A stack of four layers of electrons and holes

Fermions with the Coulomb interaction fill parallel planes, each with density 1/(πr_s²) and a neutralizing background in that plane, with no tunnelling. In Hartree units, we bound the ground-state energy per particle, ε, for d = 1.5, 4 and 10.

Layer | Height z | Charge | r_s | Flavours | Principal masses
1 | 0 | −1 | 6 | 2 | 2, 4
2 | d | −1 | 4 | 4 | 1
3 | 3d | 1 | 4 | 2 | 1, 2
4 | 4d | 1 | 5 | 1 | 1, 5

Bounds on ε are rounded outwards (lower ones down, upper ones up). Gaps and the trial's gain come from the printed numbers.

A layer with ν flavours has kinetic energy at least t = 1/(ν m r_s²), and its Fermi sea has the exchange energy −8/(3π√ν r_s), with m the masses' geometric mean and exchange reduced by the ellipse. From above, each layer is independently a sea, a polarized sea or a crystal (a polarized determinant of Gaussians on a triangular lattice). Let x be its share of the particles.

Layer | Share x | t | Exchange | Best state | Kinetic | Potential
1 | 100/694 | 0.00491 | −0.0993 | crystal | 0.0209 | −0.1657
2 | 225/694 | 0.0156 | −0.106 | crystal | 0.0787 | −0.2292
3 | 225/694 | 0.0221 | −0.149 | crystal | 0.0590 | −0.2292
4 | 144/694 | 0.0179 | −0.163 | crystal | 0.0344 | −0.1887
So Σxt = 0.0166 and ε ≤ −0.156.

From below (Onsager, Lieb–Narnhofer), smear each charge of layer i, and its background, over a ball of radius Rᵢ, and let zᵢⱼ be the layers' distances. By Newton's theorem that can only lower repulsion, and leaves attraction alone if Rᵢ + Rⱼ ≤ zᵢⱼ. The smeared energy is positive, once the self-energies 3x/(5R) are added. A sheet's potential is −2πn|z|, so unsmearing the backgrounds costs xᵢ⟨|zᵢⱼ + h − h′| − zᵢⱼ⟩/r_s,j² for each ordered pair of layers, h and h′ being heights in their balls. Within a layer that's 18xR/(35r_s²). For hollow shells 3/5 and 18/35 become 1/2 and 2/3.

d = 1.5 | 1 | 2 | 3 | 4
R | 3 | 1.5 | 1.5 | 3
R/r_s | 0.50 | 0.38 | 0.38 | 0.60
self-energy | 0.0288 | 0.1297 | 0.1297 | 0.0415
own background | 0.0062 | 0.0156 | 0.0156 | 0.0128
Opposite charges about touch for 1–3 (3 + 1.5 ≤ 4.5), 2–3 (1.5 + 1.5 ≤ 3), 1–4 (3 + 3 ≤ 6) and 2–4 (1.5 + 3 ≤ 4.5). The overlap 3–4 (1.5 + 3 > 1.5) costs 0.0064 and 1–2 (3 + 1.5 > 1.5) costs 0.0044. So ε ≥ 0.0166 − 0.3297 − 0.0502 − 0.0108, which certifies −0.375.

d = 4 | 1 | 2 | 3 | 4
R | 4.8 | 4 | 4 | 4.4
R/r_s | 0.80 | 1.0 | 1.0 | 0.88
self-energy | 0.0180 | 0.0486 | 0.0486 | 0.0283
own background | 0.0099 | 0.0417 | 0.0417 | 0.0188
Opposite charges about touch for 2–3 (4 + 4 ≤ 8). The overlap 3–4 (4 + 4.4 > 4) costs 0.0035 and 1–2 (4.8 + 4 > 4) costs 0.0031. So ε ≥ 0.0166 − 0.1435 − 0.1121 − 0.0066, which certifies −0.246.

d = 10 | 1 | 2 | 3 | 4
R | 6.5 | 4.3 | 4.3 | 5.4
R/r_s | 1.1 | 1.1 | 1.1 | 1.1
self-energy | 0.0133 | 0.0452 | 0.0452 | 0.0231
own background | 0.0134 | 0.0448 | 0.0448 | 0.0230
The overlap 1–2 costs less than 0.0001. So ε ≥ 0.0166 − 0.1268 − 0.1260 − 0.0001, which certifies −0.237.

ε ≥ | d = 1.5 | d = 4 | d = 10
equal shells | −0.376 (R = 1.5) | −0.257 (R = 3.3) | −0.249 (R = 3.8)
unequal shells | −0.345 | −0.257 | −0.247
unequal balls | −0.375 | −0.246 | −0.237
best gap/0.173, the trial's gain over Σxt | 109% | 52% | 47%